Order of two Bloch levels at Γ in a simple cubic lattice with space group Pa3̄

A particle in the infinite continuum has H = −∇² + V, with

V = −4 C₁ + 0.6 C₂
C₁ = cos x cos y cos z
C₂ = cos(2x + y) − cos(2x − y) + cyclic

Lengths are in units of a/2π and energies of (2πħ/a)²/2m, for a cube of side a. Reciprocal vectors G = (h, j, l) have integer entries, and |G|² = h² + j² + l².

At Bloch vector k = (0, 0, 0), sector A is even under (x, y, z) → (−x + π, y + π, z) and (x + π, y, −z + π), and odd under (x, −y + π, z + π). Sector B is even under (x + π, y, −z + π), and odd under (−x + π, y + π, z) and (x, −y + π, z + π). Bound their lowest levels, E_A and E_B, and Δ = E_B − E_A. “+ cyclic” adds the two images, under x → y → z → x, of all the terms before it in its sum.

Bounds are rounded outwards (lower ones down, upper ones up), and each term in a sum's upper bound is rounded up. Percentages, and bounds on Δ for this V, come from the printed numbers.

Term by term V ≥ −(4×1 + 0.6×6) = −7.6, and subdividing the cell proves V ≥ v = −4.16.

Sector A has symmetrized waves of kinetic energy 1, 2, 3, …, of which seven are needed.

function | kinetic energy t | mean square
f₁ = sin z | 1 | 1/2
f₂ = sin x cos z | 2 | 1/4
f₃ = sin 2y | 4 | 1/2
f₄ = sin 2x sin y sin z | 6 | 1/8
f₅ = cos x cos y sin 2z | 6 | 1/8
f₆ = sin 2y cos 2z | 8 | 1/4
f₇ = sin x cos 3z | 10 | 1/4

C₁f₁ = (1/2) f₅
C₂f₁ = −f₂ − f₃ − 2 f₄ + f₆ + f₇
Vf₁ = −0.6 f₂ − 0.6 f₃ − 1.2 f₄ − 2 f₅ + 0.6 f₆ + 0.6 f₇

So f₁ has energy θ = 1, and squared couplings (after normalization) w₂ = 0.6²/2 = 0.18, w₃ = 0.6² = 0.36, w₄ = 1.2²/4 = 0.36, w₅ = 2²/4 = 1, w₆ = 0.6²/2 = 0.18 and w₇ = 0.6²/2 = 0.18. W = V − v is nonnegative with mean 4.16 in f₁, so Cauchy–Schwarz gives W ≥ |Wf₁⟩⟨Wf₁|/⟨f₁, Wf₁⟩ (Aronszajn). This rank-one term lifts the lowest level of −∇² + v from −3.16 to at least E, for any E between that and the next level, −2.16, at which Σ w/(t + v − E) ≤ 4.16²/(E + 3.16) − 4.16. At E = −2.18 the left side is 0.18/0.02 + 0.36/2.02 + 1.36/4.02 + 0.18/6.02 + 0.18/8.02 ≤ 9.000 + 0.179 + 0.339 + 0.030 + 0.023 = 9.571 and the right is at least 13.498, so E_A ≥ −2.18. V averages 0 in f₅, so f₁ + u f₅ has energy (1 − u + 1.5 u²)/(1 + 0.25 u²), and u = 0.39 gives E_A ≤ 0.81.

Sector B starts at t = 1, 2, 2, …, of which seven are needed.

function | t | mean square
g₁ = cos y | 1 | 1/2
g₂ = cos x cos z | 2 | 1/4
g₃ = sin y sin z | 2 | 1/4
g₄ = cos x cos 2y cos z | 6 | 1/8
g₅ = sin x cos y sin 2z | 6 | 1/8
g₆ = sin 2x sin 2y | 8 | 1/4
g₇ = sin 3y sin z | 10 | 1/4

C₁g₁ = (1/2) g₂ + (1/2) g₄
C₂g₁ = −g₃ − 2 g₅ − g₆ − g₇
Vg₁ = −2 g₂ − 0.6 g₃ − 2 g₄ − 1.2 g₅ − 0.6 g₆ − 0.6 g₇

Here θ = 1, and w₂ = 2²/2 = 2, w₃ = 0.6²/2 = 0.18, w₄ = 2²/4 = 1, w₅ = 1.2²/4 = 0.36, w₆ = 0.6²/2 = 0.18 and w₇ = 0.6²/2 = 0.18. Now W has mean 4.16, and E = −2.3 lies between −3.16 and −2.16. The sum is 2.18/0.14 + 1.36/4.14 + 0.18/6.14 + 0.18/8.14 ≤ 15.572 + 0.329 + 0.030 + 0.023 = 15.954, against 4.16²/0.86 − 4.16 ≥ 15.962, so E_B ≥ −2.3. V averages 0 in g₂, so g₁ + u g₂ has energy (1 − 2 u + u²)/(1 + 0.5 u²), and u = 1 gives E_B ≤ 0.00.

So far −3.11 ≤ Δ ≤ 2.18, which leaves the order open. Now let P project on a sector's n functions of least kinetic energy, listed above or not. Ritz's upper bound ignores the rest. Schur's lower bound keeps the couplings to them, but lowers V to −4.16 among them. Aronszajn's lowers W = V + 4.16 ≥ 0 to WP(PWP)⁻¹PW, and also bounds the second level, which Temple's inequality needs.

sector | n | Ritz (upper) | Schur | Aronszajn | Temple | (upper − best lower)/splitting | time
A | 1 | 1.00 | −2.23 | −2.18 | no bound | 394% | 5 ms
A | 3 | 0.84 | −0.84 | −0.50 | no bound | 166% | 5 ms
A | 7 | 0.65 | −0.18 | 0.00 | −1.97 | 81% | 5 ms
A | 16 | 0.361 | 0.298 | 0.303 | 0.011 | 7.2% | 6 ms
A | 38 | 0.3232 | 0.3209 | 0.3210 | 0.2952 | 0.27% | 10 ms
A | 86 | 0.321422 | 0.321394 | 0.321394 | 0.320799 | 0.0035% | 23 ms
A | 193 | 0.32139751 | 0.32139748 | 0.32139748 | 0.32139686 | 3.7×10⁻⁶% | 89 ms
B | 1 | 1.00 | −2.80 | −2.30 | no bound | 409% | 8 ms
B | 3 | −0.05 | −1.40 | −1.24 | no bound | 148% | 8 ms
B | 7 | −0.22 | −0.77 | −0.66 | −1.38 | 55% | 6 ms
B | 19 | −0.464 | −0.493 | −0.491 | −0.593 | 3.3% | 8 ms
B | 43 | −0.4835 | −0.4851 | −0.4851 | −0.4964 | 0.20% | 13 ms
B | 100 | −0.4848249 | −0.4848326 | −0.4848324 | −0.4849445 | 0.00093% | 36 ms

Hence −0.80622991 ≤ Δ ≤ −0.80622238, and B is lower. Among all the levels at this k (uncertified), E_A is shared by bands 5 to 7 and E_B is shared by bands 2 to 4.

First-order perturbation theory gives Δ = 0, missing the splitting. Second order gives 1 − 0.18/1 − 0.36/3 − 1.36/5 − 0.18/7 − 0.18/9 ≈ 0.3823 for A, which is provably too high, by about 7.6% of |Δ|. For B it gives 1 − 2.18/1 − 1.36/5 − 0.18/7 − 0.18/9 ≈ −1.4977, which is provably too low, by about 126% of |Δ|.

By Hellmann–Feynman, ⟨C⟩ is a level's slope in that term's amplitude. Every term has mean 0 in f₁ and g₁. The means in the converged states are uncertified, and the last column is proved.

term | mean in state A | in state B | Δ without the term
C₁ | 0.14 | 0.47 | [0.0818, 0.0819]
C₂ | −1.44 | −0.59 | [−1.12, −1.11]

Removing C₁ reverses the order.